A two-electron CdTe quantum dot in a magnetic field

Two electrons move in a continuous plane with ħω₀ = 0.5 meV of parabolic confinement and a perpendicular field of 0.4 T. CdTe is modelled by one band with m* = 0.096, dielectric constant 10.2 and |g*| = 1.6, taking 1 hartree = 27211.4 meV and μ_B = 0.057884 meV/T as exact. Is the ground state a singlet or a triplet?

Bounds on ε, on energies and on the fields at which levels change order are rounded outwards (lower ones down, upper ones up). Percentages come from the printed bounds.

In meV, ½ħω_c = 0.057884 × 0.4/0.096 = 0.241183, ħω = √(0.5² + 0.241183²) = 0.555130, and the effective hartree is 27211.4 × 0.096/10.2² = 25.1086. So the relative motion is p² + r²/4 + λ/r with λ = √(25.1086/0.555130) = 6.72533. If λ/r raises its lowest level of angular momentum m by ε, the energy is 0.555130(2 + m + ε) − 0.241183m, less 1.6 × 0.057884 × 0.4 = 0.037046 for the triplets of odd m. Only m ≥ 0 can win.

In the free state, Bazley gives ε ≥ min(λ/⟨r⟩, 2), and first order ε ≤ λ⟨r⟩/(2m + 1). The tangent 1/r ≥ 3/2a − r²/2a³ leaves an oscillator.
m | ⟨r⟩ | Bazley | a | tangent | first order
0 | √(π/2) | 2.000 | 2.5 | 4.0352 + 1(√0.1392 − 1), so 3.408 | 8.429
1 | (3/2)√(π/2) | 2.000 | 2.7 | 3.7363 + 2(√0.3166 − 1), so 2.861 | 4.215
2 | (15/8)√(π/2) | 2.000 | 3 | 3.3627 + 3(√0.5018 − 1), so 2.487 | 3.161

Now let f be that state times n powers of r. Rayleigh–Ritz gives upper bounds, and the inner projection λ/r ≥ λ|g⟩⟨g|r|g⟩⁻¹⟨g|, on the functions g = (free Hamiltonian − energy)f, gives lower ones.
m | at λ = 0 | simple bounds | n = 8
0 | 1.110 | [3.002, 5.790] | [3.38415, 3.38416]
1 | 1.387 | [2.975, 3.728] | [3.21168, 3.21169]
2 | 1.738 | [3.118, 3.493] | [3.27532, 3.27533]
The tangent at a = 3.2 puts m = 3 above 3.249 even with the Zeeman term, and rises by about 0.19 for each further m. So the ground state is the m = 1 triplet, with the m = 2 singlet 0.06363 to 0.06365 meV higher. Of the listed m, the simple bounds would leave m = 0, 1 and 2 open.

The first five m have these energies at other fields, where a higher m may lie lower.
B (T) | ħω | λ | m = 0 | m = 1 | m = 2 | m = 3 | m = 4
0 | √(0.25 + 0²) = 0.5000 | 7.086 | [3.123, 3.124] | [3.215, 3.216] | [3.450, 3.451] | [3.770, 3.771] | [4.140, 4.141]
0.1 | √(0.25 + 0.06030²) = 0.5036 | 7.061 | [3.140, 3.141] | [3.164, 3.165] | [3.350, 3.351] | [3.603, 3.604] | [3.925, 3.926]
0.2 | √(0.25 + 0.1206²) = 0.5143 | 6.987 | [3.191, 3.192] | [3.148, 3.149] | [3.289, 3.290] | [3.481, 3.482] | [3.761, 3.762]
0.6 | √(0.25 + 0.3618²) = 0.6172 | 6.378 | [3.671, 3.672] | [3.375, 3.376] | [3.375, 3.376] | [3.367, 3.368] | [3.530, 3.531]
0.8 | √(0.25 + 0.48237²) = 0.69475 | 6.012 | [4.022, 4.023] | [3.608, 3.609] | [3.554, 3.555] | [3.468, 3.469] | [3.595, 3.596]
1.2 | √(0.25 + 0.7236²) = 0.8795 | 5.343 | [4.828, 4.829] | [4.190, 4.191] | [4.051, 4.052] | [3.834, 3.835] | [3.917, 3.918]

These selected pairs of levels provably change order:
m | n | between (T) | width/upper end | time
0 and 1 | 2 | not resolved | – | –
0 and 1 | 3 | 0.09 and 0.28 | 68% | 0.34 s
0 and 1 | 4 | 0.1337 and 0.1355 | 1.3% | 0.22 s
0 and 1 | 6 | 0.13438 and 0.13439 | 0.0074% | 0.17 s
1 and 3 | 8 | 0.58860 and 0.58861 | 0.0017% | 0.24 s
1 and 2 | 8 | 0.59787 and 0.59788 | 0.0017% | 0.24 s